Saturation field of competing exchange on an eight-coordinated hexagonal net, J = (−3, 1, 1)

Spins 1/2 sit on an infinite eight-coordinated hexagonal net. Its 3D cell has six sites (A1 to A6), and A6(1,1,0) is A6 shifted by (1,1,0) cells. Each cell's 24 bonds form three symmetry classes:
class 1, J₁ = −3: A1–A6, A1–A6(1,1,0), A2–A4, A2–A4(−1,0,0), A3–A5, A3–A5(0,−1,0) (making chains)
class 2, J₂ = 1: A1–A2, A1–A2(1,1,0), A1–A3, A1–A3(0,1,0), A2–A3(0,0,1), A2–A3(−1,0,1), A4–A5(0,0,1), A4–A5(0,−1,1), A4–A6, A4–A6(1,0,0), A5–A6, A5–A6(1,1,0) (making separate nets)
class 3, J₃ = 1: A1–A6(1,0,0), A1–A6(0,1,0), A2–A4(0,1,0), A2–A4(−1,−1,0), A3–A5(1,0,0), A3–A5(−1,−1,0) (making chains)
H = Σ J Sᵢ·Sⱼ − h Σ Sᶻᵢ counts each bond once, with ħ = 1. Bound h*, the least h at which the fully polarized state is a ground state.

Bounds are rounded outwards (lower ones down, upper ones up), and a tiny safety margin can shift even round values. Gaps come from the printed bounds.

Let p₁, p₂, p₃ average the singlet projector Π = 1/4 − S·S by class, and n average ν = 1/2 − Sᶻ. A cell's energy exceeds the polarized state's by 18p₁ − 12p₂ − 6p₃ + 6hn. Since 0 ≤ Πᵢⱼ ≤ νᵢ + νⱼ, and the antiferromagnetic couplings sum to 6 at A1, h* ≤ 6.

Give a magnon, or one flipped spin, the amplitudes u = 0, 4, −1, 4, 0, −1 on A1, A2, A3, A4, A5, A6, changing sign with each step along the second axis. A bond's Π is then (Δu)²/2, and by class Σ(Δu)² is 4 × 1² = 4, 4 × 1² + 4 × 4² + 4 × 5² = 168 and 4 × 1² + 2 × 8² = 132. So h* ≥ (−3 × 4 + 168 + 132)/(2 × 34) = 72/17 > 4.235.

This optimized state lies below the polarized one for h under its entry, by interval arithmetic.
state | h* ≥
one magnon, with Bloch phases (0°, 180°, 0°) per cell | 4.236
A search for compact bound states of two, three or four magnons found none that beats one magnon.

Spread the coefficients of 18p₁ − 12p₂ − 6p₃ + 6hn over a cluster to make an operator W, perhaps with added terms whose weights cancel over equivalent places. If W ≥ 0, then summing its symmetry copies shows that no state lies below the polarized one, so h* ≤ h. Here are six of 50 clusters tried with tuned weights, each the best trade-off of bound and simplicity in its size range, except V, picked as a weaker contrast:
I, a square with two of its 22 neighbours: A1, A6, A1(0,−1,0), A6(1,0,0), A3, A4
II, a class-3 bond with six of its 14 neighbours: A1, A6(1,0,0), A6, A1(0,−1,0), A3, A4, A3(0,1,0), A4(1,0,0)
III, a square with two of its 22 neighbours and four further sites: A1, A6, A1(0,−1,0), A6(1,0,0), A3, A4, A2(0,0,−1), A5(0,0,1), A2(1,0,−1), A5(0,−1,1)
IV, a square with eight of its 22 neighbours: A1, A2, A4(−1,0,0), A6, A1(−1,0,0), A4(0,1,0), A2(0,1,0), A6(0,1,0), A4, A1(−1,−1,0), A6(−1,0,0), A2(1,1,0)
V, a square with eight of its 24 neighbours: A1, A6, A1(−1,0,0), A6(0,1,0), A1(0,−1,0), A6(1,0,0), A1(−1,1,0), A6(−1,1,0), A3, A4, A3(−1,1,0), A4(−1,1,0)
VI, a square with ten of its 22 neighbours: A1, A2, A4(−1,0,0), A6, A1(−1,0,0), A4(0,1,0), A2(0,1,0), A6(0,1,0), A4, A1(−1,−1,0), A6(−1,0,0), A2(1,1,0), A2(−1,0,0), A6(1,1,0)
The table has the best h at which a search by Newton's method certified each, to 0.001, with the number of free weights in brackets.
cluster | sites | equal weights | tuned weights | added pair terms | added three-site terms | gap relative to 4.236 | seconds
I | 6 | 4.501 | 4.501 (1) | none free | none free | 6.3% | 1
II | 8 | 6.246 | 4.501 (6) | 4.501 (14) | 4.501 (33) | 6.3% | 2
III | 10 | 6.251 | 4.501 (3) | 4.501 (7) | 4.501 (15) | 6.3% | 5
IV | 12 | 5.950 | 4.473 (13) | 4.240 (49) | not run | 0.094% | 7
V | 12 | 5.430 | 4.501 (5) | 4.501 (13) | not run | 6.3% | 6
VI | 14 | 5.548 | 4.473 (16) | 4.237 (74) | not run | 0.024% | 25

At h = 4.51, number the sites of I from 1 to 6 and share out these weights evenly:
Π, class 1, total 18: 18 over 1–2, 3–4
Π, class 2, total −12: −12 over 1–5, 2–6, 3–5, 4–6
Π, class 3, total −6: −6 over 1–4, 2–3
ν, total 27.06: 18.06 over 1, 2, 3, 4; 9 over 5, 6
With 1 to 6 flipped spins, W's lowest levels are 0.0050, 0.56, 4.5, 9.6, 18, 27. Interval Cholesky factorization proves W ≥ 0.0049 outside the polarized state, where it vanishes, so h* ≤ 4.51. The table's 4.501 comes from a separate certificate at that h, with equal weights.

The best upper bound is the table's entry for VI with added pair terms, whose certificate isn't printed. So 4.236 ≤ h* ≤ 4.237. The two sides are only 0.001 apart.